Barta bounds for the even (1,2) level of charges 4 and 1 in a plane at R = 5

An electron in ℝ² has H = −½Δ − 4/r_A − 1/r_B in atomic units, with A and B fixed 5 apart. With ξ = (r_A+r_B)/5 and η = (r_B−r_A)/5, the even (1,2) state is f(ξ)g(η), where f has one node and g has 2 nodes. We enclose its energy E without any integral.

Bounds are rounded outwards (lower ones down, upper ones up). Gaps come from the printed bounds.

For E = −(2/25)p², 2r_Ar_B(H−E) acts on fg as the sum of
X = −(ξ²−1)∂² − ξ∂ + p²(ξ²−1) − 25ξ and Y = −(1−η²)∂² + η∂ + p²(1−η²) − 15η.
X's second eigenvalue α and Y's third β grow with p and cancel at this level, so α + β ≥ 0 at some p proves E ≥ −(2/25)p². Barta's inequality, applied between the nodes, keeps them within the ranges of Xf/f and Yg/g for trial functions with the right numbers of nodes. These ratios have poles unless Xf and Yg vanish at the nodes.

From below, take p = 3.4, t = (ξ−1)/(ξ+1) in [0,1), and f = (ξ+1)^(3.177) e^(−3.4ξ)h(t). Then Xf/f has the term (6.8×3.677 − 25)ξ ≥ 0.0036, and the rest is −23.192 − 8.505t − [t(1−t)²h″ + (0.5 − 9.246t − 4.854t²)h′]/h. Put h = (t−0.0553)exp(∫v dt) with v ≈ 0.265, which makes Xf vanish at 0.0553. That makes the rest
−14.283 − 0.241t + 0.896t² − 0.070t³,
whose turning and end values are −14.283 at t = 0, −14.299 at 0.14 and −13.698 at 1. Adding the ξ term's 0.0036, α ≥ −14.30.
Put g = (η−0.593)(η−0.958)exp(∫v dη) with v = ℓ + (η−0.593)(η−0.958)(−0.607), where ℓ ≈ 3.379 − 0.307η has the least degree that makes Yg vanish at 0.593 and 0.958. Then Yg/g = 11.56 − 15η − 11.56η² − (1−η²)(9.841 + 2.636η − 3.281η² − 0.770η³ + 0.368η⁴) + η(3.034 + 0.634η − 0.607η²) − (−13.048 − 14.992η − 0.655η² + 2.428η³), the last bracket coming from differentiating the factor (η−0.593)(η−0.958). That is
14.766 + 0.390η + 2.852η² + 0.371η³ − 3.650η⁴ − 0.770η⁵ + 0.368η⁶,
whose turning and end values are 14.346 at η = −1, 15.084 at −0.62, 14.753 at −0.07, 15.614 at 0.66 and 14.328 at 1. So β ≥ 14.32, α + β ≥ 0.02, and E ≥ −(2/25)(3.4)² ≥ −0.925. Here and below, coefficients are shown rounded, but each step and value uses the exact ones.

From above, take p = 3.31, and f = (ξ+1)^(3.276) e^(−3.31ξ)h(t). Then Xf/f has the term (6.62×3.776 − 25)ξ ≤ −0.00288, and the rest is −23.325 − 9.094t − [t(1−t)²h″ + (0.5 − 8.688t − 5.052t²)h′]/h. Put h = (t−0.0587)exp(∫v dt) with v ≈ 0.263, which makes Xf vanish at 0.0587. That makes the rest
−14.939 − 0.801t + 0.942t² − 0.069t³,
whose turning and end values are −14.939 at t = 0, −15.115 at 0.45 and −14.867 at 1. Adding the ξ term's −0.00288, α ≤ −14.86.
Put g = (η−0.587)(η−0.958)exp(∫v dη) with v = ℓ + (η−0.587)(η−0.958)(−0.121), where ℓ ≈ 3.165 − 0.038η has the least degree that makes Yg vanish at 0.587 and 0.958. Then Yg/g = 10.956 − 15η − 10.956η² − (1−η²)(9.742 + 0.683η − 0.727η² − 0.036η³ + 0.015η⁴) + η(3.097 + 0.149η − 0.121η²) − (−13.462 − 13.029η − 0.224η² + 0.484η³)
= 14.676 + 0.443η − 0.114η² + 0.115η³ − 0.742η⁴ − 0.036η⁵ + 0.015η⁶,
whose turning and end values are 13.314 at η = −1, 14.836 at 0.52 and 14.356 at 1. So β ≤ 14.84, α + β ≤ −0.02, and E ≤ −(2/25)(3.31)² ≤ −0.876.

At p = 3.4, α's floor −14.30 becomes −29.18 with the node 0.0553 at 0.0453 and −16.08 with the node 0.0553 at 0.0653. At p = 3.4, β's floor 14.32 becomes 10.47 with the node 0.593 at 0.543, −3.33 with the node 0.593 at 0.643, −171.23 with the node 0.958 at 0.908 and 12.45 without the coefficient −0.607. Without (ξ+1)^(3.177), Xf/f would fall like −21.6ξ and give no bound.

Tuning p, the nodes and the polynomials in the two exponents, of the listed degrees in t and η, gives these bounds on E. It starts from a fit to the finite-difference results below. The slack is how far the floors lie under α and β at the true p.
degrees | lower | upper | gap/(−E) | slack under α, β | time
1, 2 | −0.942 | −0.885 | 6.3% | 0.01, 0.8 | 0.1 s
1, 3 | −0.911 | −0.888 | 2.6% | 0.01, 0.3 | 0.1 s
2, 4 | −0.9012 | −0.8949 | 0.70% | 0.002, 0.07 | 0.1 s
2, 5 | −0.8987 | −0.8975 | 0.13% | 0.002, 0.01 | 0.1 s
3, 6 | −0.89838 | −0.89773 | 0.072% | 2×10⁻⁵, 0.009 | 0.1 s
4, 8 | −0.89808 | −0.89794 | 0.016% | 2×10⁻⁶, 0.001 | 0.1 s
5, 10 | −0.898022 | −0.898009 | 0.0014% | <10⁻⁶, 0.0001 | 0.2 s

Finite differences, uncertified, give E ≈ −0.898016 and α = −β ≈ −14.70, with f vanishing at t ≈ 0.057 and g vanishing at η ≈ 0.588 and 0.958.